Li²⁺ in a spherical cavity with a Robin wall: Temple and Lehmann bounds

In atomic units, H = −½∇² − 3/r acts in the 3D continuum region r < 1, with ∂ψ/∂r = ½ψ at r = 1. Enclose E, the lowest level with ℓ = 0. Levels are counted within that sector.

Bounds, including intermediate ones, are rounded outwards (lower ones down, upper ones up). Gaps and percentages come from the printed numbers.

If E < ρ ≤ E₂, the second level, then (H − E)(H − ρ) ≥ 0. That gives Temple's E ≥ ⟨H⟩ − variance/(ρ − ⟨H⟩) whenever ⟨H⟩ < ρ. A polynomial with one node whose local energy Hψ/ψ is proved to exceed 0.19 shows that E₂ does too. Rounding down, take ρ = 0.1.

Put r = x and write the radial function as f(x). On 0 < x < 1,
  Hf = [−x f″ − 2f′ − 6f]/(2x).
The measure is x² dx, and f needs f′(1) = ½f(1). The first three basis functions are
  f₁ = 1 + x,  Hf₁ = −4/x − 3
  f₂ = 3x − x²,  Hf₂ = −3/x − 6 + 3x
  f₃ = 5x² − 3x³,  Hf₃ = −15 + 3x + 9x²
i, j | ⟨fᵢ, fⱼ⟩ | ⟨fᵢ, Hfⱼ⟩ | ⟨Hfᵢ, Hfⱼ⟩
1, 1 | 31/30 | −61/12 | 31
1, 2 | 59/60 | −93/20 | 113/4
2, 2 | 33/35 | −17/4 | 129/5
1, 3 | 19/21 | −41/10 | 487/20
2, 3 | 7/8 | −523/140 | 45/2
3, 3 | 23/28 | −181/56 | 1461/70

Alone, f₁ has ⟨H⟩ = −305/62 ≈ −4.92 and variance 5.800. Subtracting 5.800/5.02 ≈ 1.16 gives E ≥ −6.08.
The 2×2 secular equation 185ε² + 996ε − 462 = 0 has roots −5.8133 and 0.42958 (rounded up), so E ≤ −5.8133. Lehmann's vector, which maximizes the Temple bound, is near
  f = f₂ = 3x − x²,
  Hf = −3/x − 6 + 3x,
with ⟨H⟩ = −595/132 ≈ −4.51 and variance 7.045. Subtracting 7.045/4.61 ≈ 1.53 gives E ≥ −6.04.
The 3×3 secular equation 1150ε³ − 15855ε² − 128940ε + 25704 = 0 has roots −5.8907, 0.19476 and 19.483 (rounded up), so E ≤ −5.8907. Lehmann's vector is near
  f = 11f₁ − 29f₂ + f₃ = 11 − 76x + 34x² − 3x³,
  Hf = 43/x + 126 − 84x + 9x²,
with ⟨H⟩ = −54323/12876 ≈ −4.2189 and variance 7.8231. Subtracting 7.8231/4.3189 ≈ 1.8114 gives E ≥ −6.04.

More polynomials close the gap, which is given relative to Δ = E₂ − E ≈ 6.09:
functions | Ritz upper | Temple with Ritz's vector | Lehmann lower | gap/Δ | seconds
1 | −4.9 | −6.1 | −6.1 | 0.20 | 0.001
2 | −5.81 | −6.54 | −6.03 | 0.036 | 0.002
3 | −5.89 | −6.11 | −6.03 | 0.023 | 0.003
4 | −5.9017 | −5.9161 | −5.9117 | 0.0016 | 0.004
6 | −5.902083 | −5.902105 | −5.902095 | 2.0e-6 | 0.006
8 | −5.9020837087 | −5.9020837156 | −5.9020837118 | 5.1e-10 | 0.009

At ρ = 0.1, raising the lower bound from −6.03 to −5.9020837118 closes 91% of the 3-function gap.

Local-energy bounds on the lowest level at four values of ℓ:
ℓ | lower | upper
0 | −5.9021 | −5.9020
1 | −2.7610 | −2.7609
2 | 0.7438 | 0.7439
3 | 5.3324 | 5.3325
So E lies below every level of ℓ = 1, 2 and 3.